Eleven impenetrable particles of unequal masses

Point particles of masses 3, 1, 2, 6, 3, 2, 2, 3, 3, 3 and 3 keep that order in a hard box of length 1. H = −Σ(1/mᵢ)∂ᵢ², and ψ vanishes at every contact, so this is a billiard in an 11-simplex. Bound its ground energy E, in units of π².

Bounds are rounded outwards (lower ones down, upper ones up). Percentages come from the printed bounds.

Equal masses m are free fermions with E = 506/m, and adding mass lowers E, so 253/3 ≤ E ≤ 506.

Let s₀, …, s₁₁ be the gaps. Their product φ is positive, and its local energy Hφ/φ, whose minimum is a lower bound (Barta), is 2/(3s₀s₁) + 2/(s₁s₂) + 1/(s₂s₃) + 1/(3s₃s₄) + 2/(3s₄s₅) + 1/(s₅s₆) + 1/(s₆s₇) + 2/(3s₇s₈) + 2/(3s₈s₉) + 2/(3s₉s₁₀) + 2/(3s₁₀s₁₁). Apply AM–GM with the weights (6, 8, 6, 3, 5, 6, 6, 5, 5, 5, 7)/62. The resulting monomial is least at s = (6, 14, 14, 9, 8, 11, 12, 11, 10, 10, 12, 7)/124, so π²E ≥ 8×62³/(6⁶·7⁷·8¹⁶·9⁹·10²⁰·11²²·12⁴²·14²⁸·15²⁰·18⁹·21⁷)^(1/62), or E ≥ 123.5.

Dropping the kinetic energy of every (k + 1)-th particle turns it into a wall that may stand anywhere. A block between walls costs e/length², and by Hölder the blocks together cost at least (Σ∛e)³. Unequal blocks are triangles and tetrahedra, certified by finite elements. Their e and all cube roots are rounded down.

k | frozen particles | blocks' masses and e | cost
1 | 1, 3, 5, 7, 9, 11 | (1) 1; (6) 1/6; (2) 1/2; (3) 1/3; (3) 1/3 | (1 + 0.550 + 0.793 + 0.693 + 0.693)³ ≥ 51.85
1 | 2, 4, 6, 8, 10 | (3) 1/3; (2) 1/2; (3) 1/3; (2) 1/2; (3) 1/3; (3) 1/3 | (0.693 + 0.793 + 0.693 + 0.793 + 0.693 + 0.693)³ ≥ 82.76
2 | 1, 4, 7, 10 | (1, 2) 3.643; (3, 2) 2.062; (3, 3) 5/3; (3) 1/3 | (1.538 + 1.272 + 1.185 + 0.693)³ ≥ 103.0
2 | 2, 5, 8, 11 | (3) 1/3; (2, 6) 1.555; (2, 2) 5/2; (3, 3) 5/3 | (0.693 + 1.158 + 1.357 + 1.185)³ ≥ 84.77
2 | 3, 6, 9 | (3, 1) 3.111; (6, 3) 1.214; (2, 3) 2.062; (3, 3) 5/3 | (1.459 + 1.066 + 1.272 + 1.185)³ ≥ 123.6
3 | 1, 5, 9 | (1, 2, 6) 6.832; (2, 2, 3) 6.125; (3, 3) 5/3 | (1.897 + 1.829 + 1.185)³ ≥ 118.4
3 | 2, 6, 10 | (3) 1/3; (2, 6, 3) 4.622; (2, 3, 3) 5.427; (3) 1/3 | (0.693 + 1.665 + 1.757 + 0.693)³ ≥ 111.1
3 | 3, 7, 11 | (3, 1) 3.111; (6, 3, 2) 4.415; (3, 3, 3) 14/3 | (1.459 + 1.640 + 1.671)³ ≥ 108.5
3 | 4, 8 | (3, 1, 2) 7.924; (3, 2, 2) 6.125; (3, 3, 3) 14/3 | (1.993 + 1.829 + 1.671)³ ≥ 165.7

Each particle moves in k of its k + 1 rows, so E ≥ 51.85 + 82.76 ≥ 134.6, E ≥ (103.0 + 84.77 + 123.6)/2 ≥ 155.6 and E ≥ (118.4 + 111.1 + 108.5 + 165.7)/3 ≥ 167.9. From above, try Πsᵃ, with a power a for each gap.

gap | adjacent Σ1/m | a | Σ(1/m)/(2a − 1) | mean s
s₀ | 1/3 | 5/4 | 2/9 | 3.5/48.5 = 0.072
s₁ | 1/3 + 1 = 4/3 | 7/4 | 8/15 | 4.5/48.5 = 0.093
s₂ | 1 + 1/2 = 3/2 | 2 | 1/2 | 5/48.5 = 0.103
s₃ | 1/2 + 1/6 = 2/3 | 3/2 | 1/3 | 4/48.5 = 0.082
s₄ | 1/6 + 1/3 = 1/2 | 5/4 | 1/3 | 3.5/48.5 = 0.072
s₅ | 1/3 + 1/2 = 5/6 | 3/2 | 5/12 | 4/48.5 = 0.082
s₆ | 1/2 + 1/2 = 1 | 7/4 | 2/5 | 4.5/48.5 = 0.093
s₇ | 1/2 + 1/3 = 5/6 | 3/2 | 5/12 | 4/48.5 = 0.082
s₈ | 1/3 + 1/3 = 2/3 | 3/2 | 1/3 | 4/48.5 = 0.082
s₉ | 1/3 + 1/3 = 2/3 | 3/2 | 1/3 | 4/48.5 = 0.082
s₁₀ | 1/3 + 1/3 = 2/3 | 3/2 | 1/3 | 4/48.5 = 0.082
s₁₁ | 1/3 | 5/4 | 2/9 | 3.5/48.5 = 0.072

With Σ(2a + 1) = 48.5 and the fourth column's sum, Dirichlet's integral gives π²E ≤ 47.5×46.5×(197/45)/4. A polynomial factor improves on it:

degree | terms | E ≤ | excess over 167.9 | time
0 | 1 | 245.0 | 46% | 9 ms
1 | 12 | 241.9 | 44% | 10 ms
2 | 78 | 225.2 | 34% | 20 ms
3 | 364 | 220.5 | 31% | 0.4 s

So 167.9 ≤ E ≤ 220.5, where the lower bound is that of k = 3. The last trial state has the mean gaps (0.065, 0.101, 0.107, 0.081, 0.074, 0.087, 0.093, 0.087, 0.081, 0.080, 0.080, 0.064).